Lowest level of a quantum-well structure with 200 meV barriers

In this cross-section the outer rectangles reach to infinity. The inner columns are 8 and 6 nm wide, and the inner row is 8 nm high.

  1    2   [3]   4
  5   [6]  [7]   8
  9  [10]  11   12

Brackets mark the well material, with V = 0 and effective mass m = 0.1. Elsewhere V = 200 meV and m = 0.1. Bound the lowest level E of −∇·c∇ + V in the plane, where c = (38.1/m) meV·nm², and its binding energy below the continuum of the quantum wells. Then bound the probabilities of some well-occupied rectangles.

Bounds, including those on the binding energy and probabilities, are rounded outwards (lower ones down, upper ones up). Gaps, binding energies and the probabilities' ranges come from the printed bounds.

In meV and nm, c = 381.0 throughout. Motion along any one column or row costs at least that line's one-dimensional lowest level ε.

line | well widths | ε ≥
column 1, 5, 9 | no well | 200
column 2, 6, 10 | unbounded | 0
column 3, 7, 11 | unbounded | 0
column 4, 8, 12 | no well | 200
row 1, 2, 3, 4 | 6 nm | 47.6
row 5, 6, 7, 8 | 14 nm | 13.3
row 9, 10, 11, 12 | 8 nm | 32

The outermost lines put the continuum's edge between 32.0016 and 32.0017. With ε as the potential along the other axis, and c throughout, the adiabatic bound is E ≥ 13.3 by columns and 26.4 by rows. Hard walls around an 8 nm strip give E ≤ 381.0×π²/64 ≤ 58.8, too high to show binding.

Hersch's method gives each shared border its own number p, and adds p∫ψ² over that border to the energy on one side and −p∫ψ² on the other, which changes nothing in total. Each rectangle then separates into intervals with these Robin coefficients at their ends (c∂ψ/∂n + pψ = 0), and E is at least the lowest rectangle's level. The table gives each interval's two coefficients and its ground state, with rounded constants and coordinates measured within the rectangle, and adds up the exact levels, each rounded down.

rectangle | x ends: ground state | y ends: ground state | level ≥
1 | (open, −80): exp(0.210x) | (−240, open): exp(−0.630y) | 200 − 16.8 − 151.2 = 32.0
2 | (80, −150): cosh(0.394x + 0.59) | (−205, open): exp(−0.538y) | 200 − 59.2 − 110.4 = 30.4
3 | (150, 250): sin(0.330(6−x) + 0.47) | (−70, open): exp(−0.184y) | 41.4 − 12.9 = 28.5
4 | (−250, open): exp(−0.656x) | (−40, open): exp(−0.105y) | 200 − 164.1 − 4.2 = 31.7
5 | (open, −265): exp(0.696x) | (15, 240): sin(0.186(8−y) + 0.29) | 200 − 184.4 + 13.2 = 28.8
6 | (265, 20): sin(0.195x + 0.27) | (25, 205): sin(0.194(8−y) + 0.35) | 14.4 + 14.3 = 28.7
7 | (−20, 265): sin(0.172(6−x) + 0.24) | (130, 70): sin(0.215y + 0.56) | 11.2 + 17.5 = 28.7
8 | (−265, open): exp(−0.696x) | (230, 40): sin(0.212y + 0.34) | 200 − 184.4 + 17.0 = 32.6
9 | (open, −255): exp(0.669x) | (open, −15): exp(0.0394y) | 200 − 170.7 − 0.6 = 28.7
10 | (255, 215): sin(0.284x + 0.40) | (open, −25): exp(0.0656y) | 30.7 − 1.7 = 29.0
11 | (−215, 110): cosh(0.565(6−x) + 0.56) | (open, −130): exp(0.341y) | 200 − 121.6 − 44.4 = 34.0
12 | (−110, open): exp(−0.289x) | (open, −230): exp(0.604y) | 200 − 31.8 − 138.9 = 29.3

Hence E ≥ 28.5, set by rectangle 3. Subdividing tightens this. Each row below uses the optimal p on its grid for the lower bound, and Rayleigh–Ritz with piecewise biquadratic functions for the upper one. Those end in exponential tails.

parts per inner side | per open side | numbers p | lower | upper | gap/binding | time
1 | 1 | 17 | 29.02 | 32.77 | 261% | 6 ms
2 | 2 | 82 | 30.08 | 30.80 | 50% | 20 ms
4 | 4 | 356 | 30.42 | 30.58 | 11% | 40 ms
8 | 8 | 1480 | 30.529 | 30.568 | 2.7% | 0.2 s
16 | 17 | 6484 | 30.5567 | 30.5663 | 0.67% | 1.0 s

It binds by 1.4353 to 1.4450 meV (the table divides by the first), where the adiabatic bound allows 5.7 and the certificate 3.6.

Add a potential ±v where the ground state has probability P. As a trial state it gives E(±v) ≤ E ± vP, so with E ≤ 30.5663, Hersch's lower bounds on E(+v) and E(−v) confine P.

place | v | E(+v) ≥ | E(−v) ≥ | proved range of P | best trial state
10 | 1 | 30.9362 | 30.0662 | 36.9% to 50.1% | 43.6%
6 | 1 | 30.8584 | 30.1769 | 29.2% to 39.0% | 34.0%
7 | 2 | 30.8223 | 30.1963 | 12.8% to 18.5% | 15.5%
the barrier | 5 | 30.7246 | 30.3282 | 3.1% to 4.8% | 4.0%